Two equal rooms joined by three doors

The hard box 0 < x < 20, 0 < y < 9 has a thin hard wall at x = 10, open for 0 < y < 1, 4 < y < 5 and 7 < y < 9. Bound the lowest levels of the continuum −∇².

Bounds, including those on the lowest level's shift, are rounded outwards (lower ones down, upper ones up). Gaps and the shift come from the printed numbers.

Without the wall, the first levels are 481π²/32400 = 0.1465 and 181π²/8100 = 0.22054301. With the doors shut, the first is 181π²/8100 = 0.22054301. At energy E, the mode sin qy with q = mπ/9 has κ = √(q² − E), and with unit value at the wall and zero at both ends, its slope drops there by D = 2κ coth 10κ.

Weinstein's method lowers the levels by relaxing ψ = 0 on the wall to the single condition ∫gψ dy = 0. Take g = 1 on (1, 1.25), 4 on (1.25, 3.75), 12 on (3.75, 4), 11 on (5, 5.25), 5 on (5.25, 6.75) and 7 on (6.75, 7), so that G = ∫g sin qy dy = [cos(q) + 3 cos(5q/4) + 8 cos(15q/4) − 12 cos(4q) + 11 cos(5q) − 6 cos(21q/4) + 2 cos(27q/4) − 7 cos(7q)]/q. At E = 0.217:

m | κ | D | G | G²/D ≤
1 | 0.30847i | −10.83 | 20.7304 | −39.68
2 | 0.5200 | 1.040 | 0.983 | 0.93
3 | 0.9379 | 1.876 | 0.756 | 0.31
4 | 1.3163 | 2.633 | 3.197 | 3.89
5 | 1.682 | 3.364 | −6.391 | 12.15
6 | 2.042 | 4.084 | 0.431 | 0.05
7 | 2.3986 | 4.797 | 1.693 | 0.60
8 | 2.7534 | 5.507 | −2.970 | 1.61
9 | 3.107 | 6.214 | −3.386 | 1.85
10 | 3.4594 | 6.919 | −1.653 | 0.40

The later terms add at most 13.57, for a total of at most −4.32. A negative total means that the constraint removes the one level below E, so λ₁ ≥ 0.217. From above, let ψ solve −∇²ψ = Eψ in each room. Across the doors it is piecewise linear, with 0 at the ends and 1 at 0.5, 6 at 4.5, 4 at 7.5 and 3 at 8. Its transform is F = [4 sin(q/2) − 2 sin(q) − 12 sin(4q) + 24 sin(9q/2) − 12 sin(5q) − 8 sin(7q) + 10 sin(15q/2) + sin(8q)]/q². At E = 0.219:

m | κ | D | F | F²D ≤
1 | 0.311694i | −25.28 | 4.718 | −562.7
2 | 0.5181 | 1.036 | −2.754 | 7.9
3 | 0.9368 | 1.874 | 0.903 | 1.6
4 | 1.3155 | 2.631 | −3.235 | 27.6
5 | 1.6814 | 3.363 | 6.037 | 122.6
6 | 2.0414 | 4.083 | −1.382 | 7.8
7 | 2.398 | 4.796 | −1.641 | 13.0
8 | 2.753 | 5.506 | 0.825 | 3.8
9 | 3.1065 | 6.213 | 1.824 | 20.7
10 | 3.459 | 6.918 | 1.540 | 16.5

The later terms add at most 204.0, for a total of at most −137.2. This has the sign of ∫|∇ψ|² − Eψ², so λ₁ ≤ 0.219. With several functions of each kind the sums become matrices, whose negative eigenvalues count the levels. The first row below starts afresh, with a constant g on each piece of wall and a single hat function in each door, and later rows subdivide these, most finely near the wall's tips. Levels that the first row already fixes to within 0.05% are left out.

functions g, ψ | λ₁ | λ₃ | λ₅ | λ₁'s gap/shift | time
2, 3 | 0.2156 to 0.2187 | 0.495 to 0.509 | 0.5810 to 0.5840 | 115% | 0.1 s
12, 8 | 0.21758 to 0.21815 | 0.5042 to 0.5066 | 0.5827 to 0.5832 | 21% | 0.2 s
22, 18 | 0.21777 to 0.21792 | 0.5050 to 0.5057 | 0.5828 to 0.5830 | 5.6% | 0.3 s
44, 42 | 0.217837 to 0.217850 | 0.5052 to 0.5054 | 0.5829 to 0.5830 | 0.48% | 0.7 s

The shift of λ₁ from the shut room is 0.002693 to 0.002707, and the table divides by the first. This shift is also the splitting from the lowest odd state, since that ignores the doors.